Temple and Lehmann bounds for a sum of two powers in the g wave

In the continuum in three dimensions, H = −∇² + V(r) (ħ = 1, mass ½), with V(r) = r^(3/2) − 1/√r. Bound the lowest level E with ℓ = 4, using N-term polynomials in r times r⁵ e^(−2r) or in r² times r⁵ e^(−0.35r²) as reduced radial functions. Errors are relative to the kinetic energy.

Bounds are rounded outwards (lower ones down, upper ones up), and Temple's parameter ρ is rounded down. Errors and the gap come from the printed numbers.

Temple's bound, E ≥ ⟨H⟩ − σ²/(ρ − ⟨H⟩) with σ² = ⟨H²⟩ − ⟨H⟩², follows from (H − E)(H − ρ) ≥ 0. It needs a ρ above ⟨H⟩ and no higher than the rest of this sector's spectrum. Interval arithmetic shows V + 20/r² ≥ 35.9411 + 0.26389584/sinh²(0.12r) − 35.28 sech²(0.12r). That Pöschl–Teller potential, a constant plus α²s(s − 1)/sinh²(αr) − α²b(b + 1) sech²(αr) with α = 0.12, s = 4.81 and b = 49, adds −α²(b − s − 2n)² to that constant for n nodes. It therefore has its second level at 35.9411 − (0.12·42.19)² ≈ 10.309, so take ρ = 10.3. For reference, node counting gives 7.84179511 < E < 7.84179512, with a kinetic energy near 3.71. The tables give the N-term Ritz upper bound, that state's variance and Temple bound, and Lehmann's lower bound. Brackets give errors from the middle of the node count's interval.

For u = r⁵ e^(−2r), Hu/u = 20/r − 1/√r − 4 + r^(3/2). ⟨1/r⟩ = 2/5 = 0.4, ⟨1/√r⟩ = 46189√π/131072 ≈ 0.6246023 and ⟨r^(3/2)⟩ = 22309287√π/8388608 ≈ 4.713795, so ⟨H⟩ ≈ 8.089193. The square is 400/r² − 40/r^(3/2) − 159/r + 8/√r + 16 + 40√r − 2r − 8r^(3/2) + r³, so ⟨H²⟩ ≈ 71.11111 − 10.51962 − 63.60000 + 4.99682 + 16.00000 + 65.58324 − 5.50000 − 37.71036 + 26.81250 ≈ 67.17369 and σ² ≈ 1.7386. Temple subtracts 1.7386/2.2108 ≈ 0.7864.
With u normalized and ru added, the matrices of 1, H and H² are S ≈ [[1, 2.75], [2.75, 8.25]], H ≈ [[8.08919, 22.091], [22.091, 68.002]] and G ≈ [[67.1737, 180.219], [180.219, 573.386]]. From the unrounded entries, Ritz's equation is λ² − 19.2541λ + 90.2805 ≈ 0. Lehmann's bound, the best Temple bound in the span, is the root below ρ of det(G − ρH − λ(H − ρS)), here λ² − 26.2207λ + 140.557 ≈ 0.
N | Ritz | its σ² | its Temple bound | Lehmann
1 | 8.09 (6.7%) | 1.74 | 7.30 (15%) | 7.30 (15%)
2 | 8.08 (6.4%) | 1.50 | 7.40 (12%) | 7.51 (8.9%)
3 | 7.8723 (0.82%) | 0.274 | 7.759 (2.2%) | 7.790 (1.4%)
4 | 7.8614 (0.53%) | 0.285 | 7.744 (2.6%) | 7.791 (1.4%)
6 | 7.84280 (0.027%) | 0.02213 | 7.8337 (0.22%) | 7.8371 (0.13%)
8 | 7.84210 (0.0082%) | 0.00610 | 7.8396 (0.059%) | 7.84083 (0.026%)
At N = 8 (90 ms), the Ritz state's innermost 1% of probability carries 21% of σ², and its outermost 1% carries 62%.

For u = r⁵ e^(−0.35r²), Hu/u = −1/√r + 7.7 + r^(3/2) − 0.49r². ⟨1/√r⟩ ≈ 0.6153237, ⟨r^(3/2)⟩ ≈ 4.614928 and ⟨r²⟩ = 55/7 ≈ 7.857143, so ⟨H⟩ ≈ 7.849604. The square is 1/r − 15.4/√r + 59.29 − 2r + 16.38r^(3/2) − 7.546r² + r³ − 0.98r^(7/2) + 0.2401r⁴, so ⟨H²⟩ ≈ 0.38362 − 9.47599 + 59.29000 − 5.48031 + 75.59252 − 59.29000 + 23.48706 − 40.38062 + 17.51750 ≈ 61.64378 and σ² ≈ 0.02750. Temple subtracts 0.02750/2.450 ≈ 0.01122.
Adding r²u gives S ≈ [[1, 7.85714], [7.85714, 72.9592]], H ≈ [[7.8496, 61.3398], [61.3398, 595.737]] and G ≈ [[61.6438, 478.32], [478.32, 4919.93]]. From the unrounded entries, Ritz's equation is λ² − 18.2214748λ + 81.4050398 ≈ 0. Lehmann's is λ² − 19.88054λ + 94.39305 ≈ 0.
N | Ritz | its σ² | its Temple bound | Lehmann
1 | 7.84961 (0.21%) | 0.0275 | 7.8383 (0.094%) | 7.8383 (0.094%)
2 | 7.84564 (0.10%) | 0.0198 | 7.8375 (0.12%) | 7.8388 (0.081%)
3 | 7.841873 (0.0021%) | 0.000802 | 7.84154 (0.0069%) | 7.84159 (0.0055%)
4 | 7.841843 (0.0013%) | 0.000532 | 7.84162 (0.0047%) | 7.84162 (0.0047%)
6 | 7.8417985 (0.000091%) | 0.0000603 | 7.841773 (0.00060%) | 7.841774 (0.00057%)
8 | 7.84179568 (0.000015%) | 0.0000136 | 7.8417901 (0.00014%) | 7.8417901 (0.00014%)
At N = 8 (0.1 s), the Ritz state's innermost 1% of probability carries 53% of σ², and its outermost 1% carries 12%. The node count's ρ = 10.32 would take Lehmann's bound to 7.8417902 (0.00013%).

With ρ = 10.3, the tables give at best 7.8417901 ≤ E ≤ 7.84179568, a gap of 0.00015%.